Barta's bound for the Heisenberg model on a 17-site fragment of the honeycomb lattice

For 17 spins 1/2, H = Σ Sᵢ·Sⱼ over 19 bonds: 1–3, 2–5, 3–4, 3–6, 4–7, 5–6, 5–8, 6–9, 7–10, 8–11, 9–10, 9–12, 10–13, 11–12, 11–14, 12–15, 13–16, 15–16, 15–17. Bound the lowest energy E with total Sᶻ = 3/2, and the step from E to the lowest energy with Sᶻ = 5/2.

Bounds are rounded outwards (lower ones down, upper ones up) unless marked “about”. Errors and the step's range come from the printed bounds.

Rotating the sublattice {3,5,7,9,11,13,15} by π about z (Marshall) makes every exchange element −1/2, so E ≥ min Hψ/ψ for any ψ > 0 on the 19,448 configurations with 7 spins down. By Lieb–Mattis the ground state has spin (10 − 7)/2 = 3/2, so E is its energy. If a counts antiparallel bonds, ψ = 1 has Hψ/ψ = 4.75 − a. As a is at most 19 and averages 19×2×7×10/(17×16) = 665/68, −14.25 ≤ E ≤ −5.029.

Take ψ = tᵃ with t = 1.33. Exchanging an antiparallel bond's spins adds −½t^(the change in a) to the diagonal energy. The worst configuration at each a:
a | configurations | down spins of the worst | Hψ/ψ
19 | 1 | {3,5,7,9,11,13,15} | −4.75 − ½(6t⁻² + 6t⁻³ + 7t⁻⁴) ≥ −8.840
17 | 8 | {3,4,5,9,11,13,15} | −3.75 − ½(t² + 1 + t⁻¹ + 6t⁻² + 3t⁻³ + 5t⁻⁴) ≥ −8.643
16 | 28 | {1,4,5,9,10,11,15} | −3.25 − ½(t + 2 + 3t⁻¹ + 6t⁻² + 2t⁻³ + 2t⁻⁴) ≥ −8.484
15 | 164 | {3,5,6,7,11,13,15} | −2.75 − ½(t⁴ + 2 + 4t⁻¹ + 6t⁻² + 2t⁻³) ≥ −8.940
14 | 447 | {3,5,7,10,11,12,15} | −2.25 − ½(t² + 2t + 4 + t⁻¹ + 4t⁻² + 2t⁻³) ≥ −8.397
13 | 1173 | {3,4,5,11,12,13,15} | −1.75 − ½(t⁴ + t² + t + 4 + 2t⁻¹ + 3t⁻² + t⁻³) ≥ −8.677
12 | 2093 | {2,3,4,10,11,12,15} | −1.25 − ½(3t² + 2t + 4 + t⁻¹ + t⁻² + t⁻³) ≥ −8.105
11 | 3205 | {2,3,4,11,12,13,15} | −0.75 − ½(t⁴ + 3t² + 2t + 3 + t⁻¹ + t⁻²) ≥ −8.457
10 | 3666 | {3,4,8,11,12,13,15} | −0.25 − ½(t⁴ + t³ + 3t² + t + 2 + t⁻¹ + t⁻²) ≥ −7.968
9 | 3368 | {3,4,6,9,11,12,13} | 0.25 − ½(2t⁴ + 3t² + t + 2 + t⁻¹) ≥ −7.574
8 | 2610 | {1,2,7,9,10,11,12} | 0.75 − ½(2t⁴ + t³ + 3t² + t + 1) ≥ −7.374
7 | 1652 | {3,4,6,9,12,15,16} | 1.25 − ½(3t⁴ + 4t²) ≥ −6.982
6 | 738 | {3,4,6,9,11,12,14} | 1.75 − ½(3t⁴ + t³ + 2t²) ≥ −5.889
5 | 233 | {1,3,6,9,11,12,14} | 2.25 − ½(3t⁴ + 2t³) ≥ −4.797
4 | 54 | {2,5,6,8,9,11,12} | 2.75 − ½(3t⁴ + t²) ≥ −2.828
3 | 8 | {1,3,4,6,7,9,10} | 3.25 − ½(2t⁴ + t³) ≥ −1.056
So E ≥ −8.940. Raising t worsens the row a = 15, and lowering it a = 19. Numerically, those values of a hold 20% and 14% of the true state's weight.

For comparison, H is the sum of the stars of 2 and 3 bonds around {3,5,7,9,11,13,15}, with the minima −(2 + 2)/4 and −(3 + 2)/4, so E ≥ −2×1 − 5×1.25 = −8.25.

The eigenvector certifies −7.58232 ≤ E ≤ −7.58231. Barta's and Rayleigh's bounds, each optimized, with parameters counted after symmetry and errors relative to that upper end:
  tᵃ (1 parameter): −8.940 (18%) and −7.012 (7.5%)
  a factor per bond and site (19 parameters, 0.2 s): −8.083 (6.6%) and −7.283 (3.9%)
  + pairs at distance 2 (35 parameters, 0.4 s): −7.980 (5.2%) and −7.440 (1.9%)
  + all pairs (72 parameters, 4 s): −7.857 (3.6%) and −7.512 (0.93%)
Rayleigh's best t is about 1.611, and at its unrounded value Barta's bound is about −14.0.

With 6 spins down, such functions give [−7.107, −6.791]. So by them alone the step lies between −7.107 + 7.512 = 0.405 and −6.791 + 7.857 = 1.066. That sector's eigenvector certifies [−6.82884, −6.82883], and the two eigenvectors narrow the difference to [0.75347, 0.75349].